A two-dimensional donor in a disc with a magnetic field: local-energy bounds

In effective atomic units, H = ½(−i∇ + A)² − 1/r acts in the 2D continuum region r < 0.5, with ψ = 0 at r = 0.5. The vector potential A_φ = 8r describes a uniform field B = 16. States go as e^(imφ). Bound E, the lowest level with m = 0, from both sides. Levels are counted within that sector.

Bounds, including intermediate ones, are rounded outwards (lower ones down, upper ones up). Gaps and shortfalls come from the printed numbers.

Here ½(m/r + A_φ)² = 32r². The term 32r² is at least 0. Removing the wall at r = 0.5 lowers every level, to the Coulomb level n = 1/2, so E ≥ −1²/(2·0.5²) = −2.000. A share 0.42 of the kinetic energy holds −1/r above its level n = 1/2, −2/0.42. The other 0.58 sees the empty cavity, whose lowest level exceeds 11.56, so E ≥ 0.58·11.56 − 2/0.42 ≥ 1.942.

Put r = ½x and write the radial function as f(x). On 0 < x < 1,
  Hf = [−2x f″ − 2f′ − (2 − 8x³)f]/x.
The boundary condition is f(1) = 0. If f > 0 inside, E lies between the extremes of the local energy e = Hf/f (Barta). For e to stay finite, f needs f′(0) = −f(0) (the cusp) and f″(1) = −f′(1).

For f = a₀ + a₁x + a₂x² + a₃x³ that means a₀ + a₁ = 0, a₀ + a₁ + a₂ + a₃ = 0 and a₁ + 4a₂ + 9a₃ = 0, so f = 5 − 5x − x² + x³ = (1 − x)(5 − x²). Then e = (18 + 2x + 40x² − 8x⁴)/(5 − x²), which is least at x = 0 and greatest at x = 1, so 3.6 ≤ E ≤ 13.

Degree 4 allows:
  f = (1 − x)(3 − 2x² + x³) = 3 − 3x − 2x² + 3x³ − x⁴,
  f′ = −3 − 4x + 9x² − 4x³,
  f″ = −4 + 18x − 12x²,
  x·Hf = 22x − 50x² + 50x³ − 22x⁴ − 16x⁵ + 24x⁶ − 8x⁷,
  e = (22 − 28x + 22x² − 16x⁴ + 8x⁵)/(3 − 2x² + x³).
Expand both polynomials in x^j(1 − x)^(5 − j):
j | numerator | denominator | ratio
0 | 22 | 3 | 7.33
1 | 82 | 15 | 5.47
2 | 130 | 28 | 4.64
3 | 118 | 25 | 4.72
4 | 48 | 11 | 4.36
5 | 8 | 2 | 4.00
The denominators are positive, so f has no other zero and e is a weighted mean of the ratios. Rows 5 and 0, rounded outwards, prove 4.00 ≤ E ≤ 7.34.

Degree 8 does better:
  f = (1 − x)(684 − 287x² − 51x³ + 148x⁴ + 25x⁵ − 58x⁶ + 17x⁷) = 684 − 684x − 287x² + 236x³ + 199x⁴ − 123x⁵ − 83x⁶ + 75x⁷ − 17x⁸,
  f′ = −684 − 574x + 708x² + 796x³ − 615x⁴ − 498x⁵ + 525x⁶ − 136x⁷,
  f″ = −574 + 1416x + 2388x² − 2460x³ − 2490x⁴ + 3150x⁵ − 952x⁶,
  x·Hf = 3664x − 3674x² − 1368x³ + 280x⁴ + 3926x⁵ − 5296x⁶ + 3618x⁷ − 950x⁸ − 664x⁹ + 600x¹⁰ − 136x¹¹,
  e = (3664 − 10x − 1378x² − 1098x³ + 2828x⁴ − 2468x⁵ + 1150x⁶ + 200x⁷ − 464x⁸ + 136x⁹)/(684 − 287x² − 51x³ + 148x⁴ + 25x⁵ − 58x⁶ + 17x⁷).
Expand both polynomials in x^j(1 − x)^(9 − j):
j | numerator | denominator | ratio
0 | 3664 | 684 | 5.35673
1 | 32966 | 6156 | 5.35510
2 | 130446 | 24337 | 5.35999
3 | 296752 | 55396 | 5.35692
4 | 428406 | 79999 | 5.35514
5 | 407936 | 76139 | 5.35778
6 | 256584 | 47913 | 5.35521
7 | 103338 | 19305 | 5.35291
8 | 24316 | 4541 | 5.35477
9 | 2560 | 478 | 5.35565
Rows 7 and 2 prove 5.35291 ≤ E ≤ 5.35999. Subdivision sharpens that to 5.35459 ≤ E ≤ 5.35724, with e least near x = 0.83.

The next level in the sector is Δ ≈ 49.3 higher. Polynomials fitted to flatten e about a numerical solution's energy, checked exactly, give:
degree | lower | upper | gap/Δ | seconds
5 | 5.16 | 5.59 | 0.0087 | 0.007
7 | 5.349 | 5.364 | 3.0e-4 | 0.01
9 | 5.35648 | 5.35668 | 4.1e-6 | 0.01
11 | 5.3565751 | 5.3565791 | 8.1e-8 | 0.02

At E ≈ 5.357 the eigenfunction's series begins 1 − x − 0.420x² + 0.344x³ + 0.299x⁴ − 0.209x⁵, and f/684 begins 1 − x − 0.420x² + 0.345x³ + 0.291x⁴ − 0.180x⁵. The printed f of degree 8 has ⟨r⟩ ≈ 0.1870, against 0.1870 for the eigenfunction (both uncertified). Its bounds are 5.4e-5 Δ apart, while its mean energy agrees with E to 1e-8 Δ. The comparison bounds fall short of the best upper bound by 0.15 Δ (free atom) and 0.069 Δ (shared kinetic energy).

Local-energy bounds on the lowest level at five values of m:
m | lower | upper
1 | 35.782 | 35.783
0 | 5.356 | 5.357
−1 | 19.782 | 19.783
−2 | 36.511 | 36.512
−3 | 57.952 | 57.953
So E lies below every level of m = 1, −1, −2 and −3.